Enclosing the natural occupation numbers of triplet SiP⁺

SiP⁺ has a bond of 2.23 Å, with z pointing from Si to P. Ĥ is the Coulomb Hamiltonian of 8 electrons (20 more are frozen) in 8 orbitals: 7σ² 8σ² 9σ² 3π² of Hartree–Fock (ROHF) in cc-pVTZ, and the 3 virtual combinations closest to the STO-3G space. Its rounded integrals define a finite-basis problem, not the continuum one. Energies are in mEh, with totals counted from E(ROHF) = −629.344 Eh. The spin-averaged Fock levels are 7σ −1021 (70% on P), 8σ −781 (62% on Si), 9σ −582 (52% on Si), 3π −414 (84% on P), 4π −112 (84% on Si) and 10σ 95 (56% on Si). Percentages are uncertified weights of orbitals on atoms and, below, of vectors in excitations i → a of the ROHF determinant (only the largest are listed).

ψ is the lowest of 584 ³A₂ states (in C₂v), and n₁ ≥ … ≥ n₈ are the eigenvalues of its spin-summed one-electron density matrix. Given sharp floors L under its energy and β under the next level, bound them from the energies E and occupations of trial states φ: configuration interaction truncated by excitation rank. Bounds are rounded outwards. Widths are taken from the printed bounds; other table entries, intermediate steps and diagnostics use unrounded values.

As an exception, sums of occupations come from their rounded bounds. The margin (±) from Weyl's inequality is rounded up.

The second ³A₂ level (83% 3π → 4π), rounded down, is β = 139. A verified Cholesky factorization of Ĥ − β plus a rank-one term proves that only ψ lies below it (this step needs the whole matrix, and is not timed below). A converged Temple bound gives L ≈ −50.968. By Eckart, the angle between φ and ψ has sin²θ ≤ (E − L)/(β − L). Half of any orbital's occupation is a probability, sin²α, and no measurement separates two states by more than their angle, so α moves by at most θ. By min–max this holds for each n_k.

CISD lies 2.4921 above L, so θ ≤ arcsin √(2.4921/189.968) ≈ 0.1148. Its n₆ = 0.0329 has α = 0.1286, so ψ's lies between 2 sin²(0.1286 − θ) and 2 sin²(0.1286 + θ), in [0.0003, 0.1162]. Its n₃ = 1.9466 has α = 1.4067, so ψ's lies between 2 sin²(1.4067 − θ) and 2 sin²(1.4067 + θ), in [1.848, 1.996]. Weyl's inequality with the trace distance gives only n₆ = 0.0329 ± 0.230, which does not even prove it positive. The last column divides by the uncertified true n₆ = 0.0381.
φ | dimension | ms to find φ | E − L | θ ≤ | true θ (uncertified) | n₃ of φ | of ψ | n₆ of φ | of ψ | width/n₆
ROHF | 1 | <0.1 | 51.0 | 0.545 | 0.26 | 2 | [1.463, 2] | 0 | [0, 0.537] | 14
CIS | 12 | 0.2 | 49.0 | 0.533 | 0.25 | 1.9968 | [1.412, 2] | 0.0032 | [0, 0.588] | 15
CISD | 91 | 0.8 | 2.49 | 0.115 | 0.046 | 1.9466 | [1.848, 1.996] | 0.0329 | [0.0003, 0.1162] | 3.0
CISDT | 280 | 6 | 1.02 | 0.0736 | 0.026 | 1.9447 | [1.886, 1.983] | 0.0358 | [0.007, 0.086] | 2.1
CISDTQ | 496 | 23 | 0.0144 | 0.00873 | 0.0025 | 1.9409 | [1.934, 1.947] | 0.0381 | [0.0334, 0.0431] | 0.25
CISDTQ5 | 580 | 32 | 0.000581 | 0.00175 | 0.00046 | 1.9408 | [1.9396, 1.9421] | 0.0381 | [0.0371, 0.0391] | 0.052

With CISDTQ5's θ ≤ 0.00175:
occupation | φ's natural orbital | in φ | α | in ψ
n₁ | 73% 7σ | 1.9896 | 1.4986 | [1.9890, 1.9901]
n₂ | 51% 9σ | 1.9706 | 1.4493 | [1.9697, 1.9715]
n₃ | 56% 8σ | 1.9408 | 1.3980 | [1.9396, 1.9421]
n₄, n₅ | 100% 3π | 0.9938 | 0.7823 | [0.9903, 0.9974]
n₆, n₇ | 100% 4π | 0.0381 | 0.1385 | [0.0371, 0.0391]
n₈ | 100% 10σ | 0.0350 | 0.1327 | [0.0340, 0.0360]

The weak occupations, from n₆ on, add up to [0.1082, 0.1142], while 8 less the others gives [0.101, 0.122]. Between 0.02 and 1.98, a common rule for choosing active orbitals, lie n₂ to n₈, and provably no others. Lowering L by 0.1 would widen n₆ to [0.026, 0.052], by 1 to [0.008, 0.088] and by 10 to [0, 0.254].

Varying Si–P, with new orbitals, CISDTQ5 gives:
Si–P | E − L | β − L | θ ≤ | n₃ of φ | of ψ | n₆ of φ | of ψ
1.90 Å | 0.000446 | 216 | 0.00144 | 1.9498 (8σ) | [1.9488, 1.9507] | 0.0314 (4π) | [0.0306, 0.0322]
2.23 Å | 0.000581 | 190 | 0.00175 | 1.9408 (8σ) | [1.9396, 1.9421] | 0.0381 (4π) | [0.0371, 0.0391]
2.60 Å | 0.000364 | 141 | 0.00161 | 1.9254 (9σ) | [1.9242, 1.9267] | 0.0678 (10σ) | [0.0666, 0.0690]
3.00 Å | 0.000245 | 110 | 0.00150 | 1.8762 (9σ) | [1.8747, 1.8777] | 0.1262 (10σ) | [0.1247, 0.1277]
3.60 Å | 0.000312 | 95 | 0.00182 | 1.7667 (9σ) | [1.7644, 1.7691] | 0.2378 (10σ) | [0.2354, 0.2402]

So n₆ rises at each step from 1.90 Å to 3.60 Å.